Quantum Max Cut on a graph with 7 vertices and 14 edges

On 7 qubits, hᵢⱼ = (1 − SWAPᵢⱼ)/2 projects on a singlet. Bound the top eigenvalue λ of Σ hᵢⱼ over the 14 edges 1–2, 1–5, 2–3, 2–4, 2–5, 2–7, 3–4, 3–5, 4–5, 4–6, 4–7, 5–6, 5–7, 6–7.

Bounds are rounded outwards (lower ones down, upper ones up). Percentages come from the printed bounds, and the share of λ that the matching achieves is rounded down.

Any state's score bounds λ from below. A maximum cut, {1,3,6,7} | {2,4,5}, misses 2–4, 2–5, 4–5, 6–7, and scores 10/2 as a product state. Singlets on the matching 2–7, 3–5, 4–6 leave 1/4 on the other edges, and score 3 + 11/4 = 5.75.

From above, a star of d edges has Σh ≤ (d+1)/2, so the positive parts of 2⟨h⟩ − 1 form a fractional matching. Its dual, yᵢ + yⱼ ≥ 1 with y = 1/2 on every vertex, gives λ ≤ (14 + 3.5)/2 = 8.75.

Squares of Hermitian operators are nonnegative, and expand by h² = h and {hᵢⱼ, hᵢₖ} = (hᵢⱼ + hᵢₖ − hⱼₖ)/2.
  (8 − 4(h₁₂ + h₂₇) − 3(h₂₃ + h₂₅) − 2h₂₄)² = 64 − 24(h₁₂ + h₂₇) − 19.5(h₂₃ + h₂₅) − 14h₂₄ − 6(h₁₃ + h₁₅ + h₃₇ + h₅₇) − 4(h₁₄ + h₄₇) − 8h₁₇ − 3(h₃₄ + h₄₅) − 4.5h₃₅, weight 7
  (4 − h₂₄ − 2(h₃₄ + h₄₅ + h₄₆ + h₄₇))² = 16 − 3h₂₄ − 5(h₃₄ + h₄₅ + h₄₆ + h₄₇) − (h₂₃ + h₂₅ + h₂₆ + h₂₇) − 2(h₃₅ + h₃₆ + h₃₇ + h₅₆ + h₅₇ + h₆₇), weight 13
  (9 − 4(h₁₅ + h₃₅ + h₅₆) − 2h₄₅ − 3h₅₇)² = 81 − 30(h₁₅ + h₃₅ + h₅₆) − 17h₄₅ − 24h₅₇ − 8(h₁₃ + h₁₆ + h₃₆) − 4(h₁₄ + h₃₄ + h₄₆) − 6(h₁₇ + h₃₇ + h₆₇) − 3h₄₇, weight 4
  (7 − 4(h₄₆ + h₅₆ + h₆₇))² = 49 − 24(h₄₆ + h₅₆ + h₆₇) − 8(h₄₅ + h₄₇ + h₅₇), weight 3
  (7 − 4(h₂₇ + h₆₇) − 3(h₄₇ + h₅₇))² = 49 − 20(h₂₇ + h₆₇) − 16.5(h₄₇ + h₅₇) − 6(h₂₄ + h₂₅ + h₄₆ + h₅₆) − 8h₂₆ − 4.5h₄₅, weight 2
  (3 − 2(h₁₂ + h₁₅ + h₂₅))² = 9 − 6(h₁₂ + h₁₅ + h₂₅), weight 10
  (3 − 2(h₂₃ + h₂₄ + h₃₄))² = 9 − 6(h₂₃ + h₂₄ + h₃₄), weight 13
  (3 − 2(h₂₅ + h₂₇ + h₅₇))² = 9 − 6(h₂₅ + h₂₇ + h₅₇), weight 1
  (3 − 2(h₃₄ + h₃₅ + h₄₅))² = 9 − 6(h₃₄ + h₃₅ + h₄₅), weight 8
  (3 − 2(h₄₆ + h₄₇ + h₆₇))² = 9 − 6(h₄₆ + h₄₇ + h₆₇), weight 11
The weighted sum is ≥ 0, with constant 7×64 + 13×16 + 4×81 + 3×49 + 2×49 + 10×9 + 13×9 + 9 + 8×9 + 11×9 = 1612. Dropping non-edges, each coefficient of −h should reach 228:
  1–2: 7×24 + 10×6 = 228
  1–5: 7×6 + 4×30 + 10×6 = 222, short by 6
  2–3: 7×19.5 + 13×1 + 13×6 = 227.5, short by 0.5
  2–4: 7×14 + 13×3 + 2×6 + 13×6 = 227, short by 1
  2–5: 7×19.5 + 13×1 + 2×6 + 10×6 + 6 = 227.5, short by 0.5
  2–7: 7×24 + 13×1 + 2×20 + 6 = 227, short by 1
  3–4: 7×3 + 13×5 + 4×4 + 13×6 + 8×6 = 228
  3–5: 7×4.5 + 13×2 + 4×30 + 8×6 = 225.5, short by 2.5
  4–5: 7×3 + 13×5 + 4×17 + 3×8 + 2×4.5 + 8×6 = 235
  4–6: 13×5 + 4×4 + 3×24 + 2×6 + 11×6 = 231
  4–7: 7×4 + 13×5 + 4×3 + 3×8 + 2×16.5 + 11×6 = 228
  5–6: 13×2 + 4×30 + 3×24 + 2×6 = 230
  5–7: 7×6 + 13×2 + 4×24 + 3×8 + 2×16.5 + 6 = 227, short by 1
  6–7: 13×2 + 4×6 + 3×24 + 2×20 + 11×6 = 228
Since h ≤ 1, λ ≤ (1612 + 12.5)/228 = 7.125.

Diagonalization certifies 6.63917 ≤ λ ≤ 6.63918. Measured from the lower end, the stars are 32% off and these squares 7.3%. At level k of a hierarchy, a semidefinite program finds the best sum of squares of degree-k polynomials in Paulis or swaps:
  Pauli level 1 (21 moments): λ ≤ 8.3589, 26% off
  swap level 1 (126 moments): λ ≤ 6.6687, 0.44% off
  Pauli level 2 (126 moments): λ ≤ 6.6472, 0.12% off
  swap level 2 (231 moments, 1 s): λ ≤ 6.63918, <0.001% off

Uncertified ⟨h⟩ at swap level 1 (in brackets, the top eigenstate): 0.67 (0.65) on 1–2, 0.65 (0.64) on 1–5, 0.48 (0.51) on 2–3, 0.36 (0.30) on 2–4, 0.08 (0.07) on 2–5, 0.69 (0.72) on 2–7, 0.55 (0.52) on 3–4, 0.63 (0.65) on 3–5, 0.13 (0.11) on 4–5, 0.81 (0.86) on 4–6, 0.28 (0.32) on 4–7, 0.41 (0.44) on 5–6, 0.56 (0.59) on 5–7, 0.36 (0.24) on 6–7. The relaxation puts 7.572 on the 21 pairs within {1…7}, where a total spin ≥ 1/2 allows (7 − 1)(7 + 3)/8 = 7.5. That constraint alone gives 6.6609, closing 26% of the gap.

Total spin 7/2 scores 0. For each lower total spin S, the top eigenvalue, and its bound from swap level 1 with ⟨hS²⟩ = S(S+1)⟨h⟩ imposed:
  S = 5/2, irrep [6,1], dimension 7 − 1 = 6: 3.5; bound 3.501
  S = 3/2, irrep [5,2], dimension 21 − 7 = 14: x/2 ≈ 5.651, where x² − 19x + 87 = 0; bound 5.652
  S = 1/2, irrep [4,3], dimension 35 − 21 = 14: 6.639; bound 6.646
Only S = 1/2 has a bound reaching λ.

By the printed squares alone, the matching achieves 5.75/7.125 ≥ 80.7% of λ.